Charge transfer with five strictly correlated electrons on 9 sites of a triangular lattice

A finite lattice model has five electrons, at most two per site. Along two unit vectors at 60°, the sites are A (2,0), B (1,1), C (2,1), D (0,3), E (6,0), F (5,1), G (6,1), H (4,2), J (5,2):

   A       E
  B C     F G
         H J
  D

The softened Coulomb pair energy 180/(r + 2) is rounded to w = 60, 48, 45, 39, 36, 33, 32, 30, 28, 27, 26, 25, 25 at squared distances r² = 1, 3, 4, 7, 9, 12, 13, 16, 19, 21, 25, 27, 28. A pair on one site has w = 90. For 0 ≤ x ≤ 0.9 the mean occupations are ρ = A 0.5, B 0.1 + x, C 0.7, D x, E 0.5, F 0.7, G 0.5, H 1.1 − x, J 0.9 − x. A plan is a mixture of configurations (lists of occupied sites) with these means, and V(x) is the least mean repulsion of any plan.

The pair energies are
   A  B  C  D  E  F  G  H  J
A 90 60 60 39 30 32 27 33 28
B    90 60 48 27 30 26 32 27
C       90 45 32 36 30 39 32
D          90 25 28 25 32 27
E             90 60 60 45 48
F                90 60 60 60
G                   90 48 60
H                      90 60
J                         90

Lower bounds. For a potential u on the sites, let c be the least of repulsion minus summed u over the 882 configurations. Averaging over a plan gives V(x) ≥ c + Σ u_i ρ_i(x), a line of slope u_B + u_D − u_H − u_J. Each u below is optimal at the stated x, and a configuration that attains c is in brackets.
1. At x = 0, u = (24, 18, 41, 0, 56, 92, 69, 107, 84) has c = 425 − 333 = 92 (ACFGH) and Σuρ = 362.7 − 173x, so V ≥ 454.7 − 173x.
2. At x = 0.9, u = (52, 58, 65, 19, 10, 20, 7, 13, 0) has c = 420 − 201 = 219 (ABCDG) and Σuρ = 114.1 + 64x, so V ≥ 333.1 + 64x.
3. Lines 1 and 2 cross at x ≈ 0.51, where u = (20, 24, 32, 0, 21, 44, 22, 34, 27) has c = 379 − 115 = 264 (ABDFJ) and Σuρ = 148.8 − 37x, so V ≥ 412.8 − 37x.
4. Lines 1 and 3 cross at x ≈ 0.31, where u = (23, 19, 41, 0, 62, 88, 71, 78, 78) has c = 425 − 301 = 124 (ACFGH) and Σuρ = 326.2 − 137x, so V ≥ 450.2 − 137x.
5. Lines 2 and 3 cross at x ≈ 0.79, where u = (33, 39, 46, 0, 17, 37, 14, 30, 17) has c = 404 − 152 = 252 (ABCEJ) and Σuρ = 142.3 − 8x, so V ≥ 394.3 − 8x.
6. Lines 1 and 4 cross at x ≈ 0.13, where u = (23, 18, 41, 0, 60, 88, 70, 80, 80) has c = 407 − 284 = 123 (ACEHJ) and Σuρ = 328.6 − 142x, so V ≥ 451.6 − 142x.
7. Lines 3 and 4 cross at x ≈ 0.37, where u = (24, 19, 41, 0, 30, 53, 38, 43, 43) has c = 382 − 156 = 226 (ACDFG) and Σuρ = 199.7 − 67x, so V ≥ 425.7 − 67x.
8. Lines 3 and 5 cross at x ≈ 0.64, where u = (21, 27, 34, 0, 17, 37, 15, 31, 18) has c = 371 − 96 = 275 (ABDEH) and Σuρ = 129.2 − 22x, so V ≥ 404.2 − 22x.
9. Lines 4 and 6 cross at x = 0.28, where u = (22, 18, 41, 0, 60, 88, 70, 79, 79) has c = 425 − 300 = 125 (ACFGH) and Σuρ = 326.1 − 140x, so V ≥ 451.1 − 140x.
10. Lines 3 and 7 cross at x = 0.43, where u = (28, 24, 41, 0, 29, 53, 29, 43, 34) has c = 408 − 177 = 231 (ABFGH) and Σuρ = 189.1 − 53x, so V ≥ 420.1 − 53x.
11. Lines 3 and 8 cross at x ≈ 0.57, where u = (22, 27, 34, 0, 22, 43, 21, 33, 24) has c = 375 − 113 = 262 (ABDFG) and Σuρ = 147 − 30x, so V ≥ 409 − 30x.
12. Lines 5 and 8 cross at x ≈ 0.71, where u = (33, 39, 46, 0, 17, 37, 15, 31, 18) has c = 404 − 153 = 251 (ABCEJ) and Σuρ = 144.8 − 10x, so V ≥ 395.8 − 10x.
13. Lines 3 and 10 cross at x ≈ 0.46, where u = (21, 24, 34, 0, 22, 46, 22, 36, 27) has c = 408 − 149 = 259 (ABFGH) and Σuρ = 154.8 − 39x, so V ≥ 413.8 − 39x.
14. Lines 3 and 11 cross at x ≈ 0.54, where u = (19, 25, 32, 0, 20, 43, 22, 33, 26) has c = 375 − 109 = 266 (ABDFG) and Σuρ = 145.2 − 34x, so V ≥ 411.2 − 34x.

Upper bounds. At both ends, and wherever the highest line changes, a plan attains it:
x = 0: 0.4 CEFHJ + 0.3 ACGHJ + 0.1 AFGHH + 0.1 AFGHJ + 0.1 BEFHJ costs 0.4·472 + 0.3·417 + 0.1·491 + 0.1·468 + 0.1·449 = 454.7.
Lines 1 and 6, x = 3.1/31 = 0.1: 0.3 ACGHJ + 0.3 CEFHJ + 0.2 BEFHJ + 0.1 ACFGH + 0.1 ADFGH costs 0.3·417 + 0.3·472 + 0.2·449 + 0.1·425 + 0.1·384 = 437.4.
Lines 6 and 9, x = 0.5/2 = 0.25: 0.3 BCEHJ + 0.25 ADFGH + 0.15 ACFGJ + 0.15 CEFHJ + 0.1 ACFGH + 0.05 BEFHJ costs 0.3·402 + 0.25·384 + 0.15·425 + 0.15·472 + 0.1·425 + 0.05·449 = 416.1.
Lines 9 and 4, x = 0.9/3 = 0.3: 0.3 BCEHJ + 0.2 ACFGH + 0.2 ADFGH + 0.1 ACFGJ + 0.1 BEFHJ + 0.1 CDEFJ costs 0.3·402 + 0.2·425 + 0.2·384 + 0.1·425 + 0.1·449 + 0.1·393 = 409.1.
Lines 4 and 7, x = 24.5/70 = 0.35: 0.3 ADFGH + 0.3 BCEHJ + 0.15 ACFGH + 0.15 BCEFJ + 0.05 ACFGJ + 0.05 CDEFJ costs 0.3·384 + 0.3·402 + 0.15·425 + 0.15·412 + 0.05·425 + 0.05·393 = 402.25.
Lines 7 and 10, x = 5.6/14 = 0.4: 0.3 ADFGH + 0.3 BCEHJ + 0.2 BCEFJ + 0.1 ACDFG + 0.1 ACFGH costs 0.3·384 + 0.3·402 + 0.2·412 + 0.1·382 + 0.1·425 = 398.9.
Lines 10 and 13, x = 6.3/14 = 0.45: 0.3 BCEHJ + 0.2 ACDFG + 0.2 ADFGH + 0.15 BCEFJ + 0.05 ABFGH + 0.05 ADEFH + 0.05 BCFGH costs 0.3·402 + 0.2·382 + 0.2·384 + 0.15·412 + 0.05·408 + 0.05·384 + 0.05·421 = 396.25.
Lines 13 and 3, x = 1/2 = 0.5: 0.3 ACDFG + 0.3 BCEHJ + 0.1 ABFGH + 0.1 ADFGH + 0.1 BCEFJ + 0.1 BDEFH costs 0.3·382 + 0.3·402 + 0.1·408 + 0.1·384 + 0.1·412 + 0.1·387 = 394.3.
Lines 3 and 14, x = 1.6/3 = 8/15: 11/30 ACDFG + 0.3 BCEHJ + 2/15 ABFGH + 2/15 BDEFH + 1/30 BCEFJ + 1/30 BDEFJ costs (11/30)·382 + 0.3·402 + (2/15)·408 + (2/15)·387 + (1/30)·412 + (1/30)·380 = 5896/15.
Lines 14 and 11, x = 2.2/4 = 0.55: 0.35 ACDFG + 0.3 BCEHJ + 0.15 BDEFH + 0.1 ABFGH + 0.05 ABDFG + 0.05 BCEFJ costs 0.35·382 + 0.3·402 + 0.15·387 + 0.1·408 + 0.05·375 + 0.05·412 = 392.5.
Lines 11 and 8, x = 4.8/8 = 0.6: 0.3 ACDFG + 0.3 BCEHJ + 0.2 ABDFG + 0.1 BCEFH + 0.1 BDEFH costs 0.3·382 + 0.3·402 + 0.2·375 + 0.1·421 + 0.1·387 = 391.
Lines 8 and 12, x = 8.4/12 = 0.7: 0.2 ABDFG + 0.2 ACDFG + 0.2 BCEFH + 0.1 ABDEH + 0.1 BCDEJ + 0.1 BCDFG + 0.1 BCEHJ costs 0.2·375 + 0.2·382 + 0.2·421 + 0.1·371 + 0.1·371 + 0.1·388 + 0.1·402 = 388.8.
Lines 12 and 5, x = 1.5/2 = 0.75: 0.2 BCEFH + 0.15 ABDEH + 0.15 ABDFG + 0.15 ACDFG + 0.15 BCDEJ + 0.15 BCDFG + 0.05 ABCFG costs 0.2·421 + 0.15·371 + 0.15·375 + 0.15·382 + 0.15·371 + 0.15·388 + 0.05·421 = 388.3.
Lines 5 and 2, x = 61.2/72 = 0.85: 0.25 ABDEH + 0.25 BCDFG + 0.2 BCDEF + 0.15 ABCFG + 0.05 ABDFG + 0.05 ACDFG + 0.05 BCDEJ costs 0.25·371 + 0.25·388 + 0.2·391 + 0.15·421 + 0.05·375 + 0.05·382 + 0.05·371 = 387.5.
x = 0.9: 0.3 BCDEF + 0.2 ABDEH + 0.2 BCDFG + 0.1 ABCDG + 0.1 ABCFG + 0.1 ABDFG costs 0.3·391 + 0.2·371 + 0.2·388 + 0.1·420 + 0.1·421 + 0.1·375 = 390.7.
Mixing neighbouring plans attains it in between, so V is exact throughout. Its greatest sag below its end-to-end chord is 27.56, and relative to that the largest gap was 101% with 2 lines, 24% with 3, 16% with 4, 6.1% with 5 or 6, 3.5% with 7, 1.5% with 8 or 9, 0.77% with 10, 0.32% with 11 or 12 and 0.10% with 13.

At a kink two potentials are optimal, so their difference stops a combination of counts n from fluctuating:
x | slope | in every optimal plan
0.1 | −173 → −142 | 4n(E) + n(G) − n(A) − 4n(FJ) − 27n(H) = −31, and also n(H) = 1
0.25 | −142 → −140 | n(AHJ) = 2
0.3 | −140 → −137 | 2n(E) + n(ABG) − n(HJ) = 1
0.35 | −137 → −67 | 36n(A) + 35n(BCD) + 3n(E) + 2n(G) = 73, and also n(FHJ) = 2
0.4 | −67 → −53 | 5n(B) + 4n(A) − n(E) − 9n(GJ) = −5, and also n(AB) = 1
0.45 | −53 → −39 | n(BD) = 1
0.5 | −39 → −37 | 2n(CFH) + n(AE) = 5
8/15 | −37 → −34 | 2n(B) + n(CDG) = 3
0.55 | −34 → −30 | 3n(A) + 2n(BCE) − n(G) − 2n(J) = 4
0.6 | −30 → −22 | 6n(BCD) + 5n(A) + 4n(H) + n(E) = 17, and also n(AH) = 1
0.7 | −22 → −10 | n(ABC) = 2
0.75 | −10 → −8 | n(GHJ) = 1
0.85 | −8 → 64 | 18n(FHJ) + 13n(EG) = 31
For any bias b between −8 and 64, V(x) − bx is least at x = 0.85.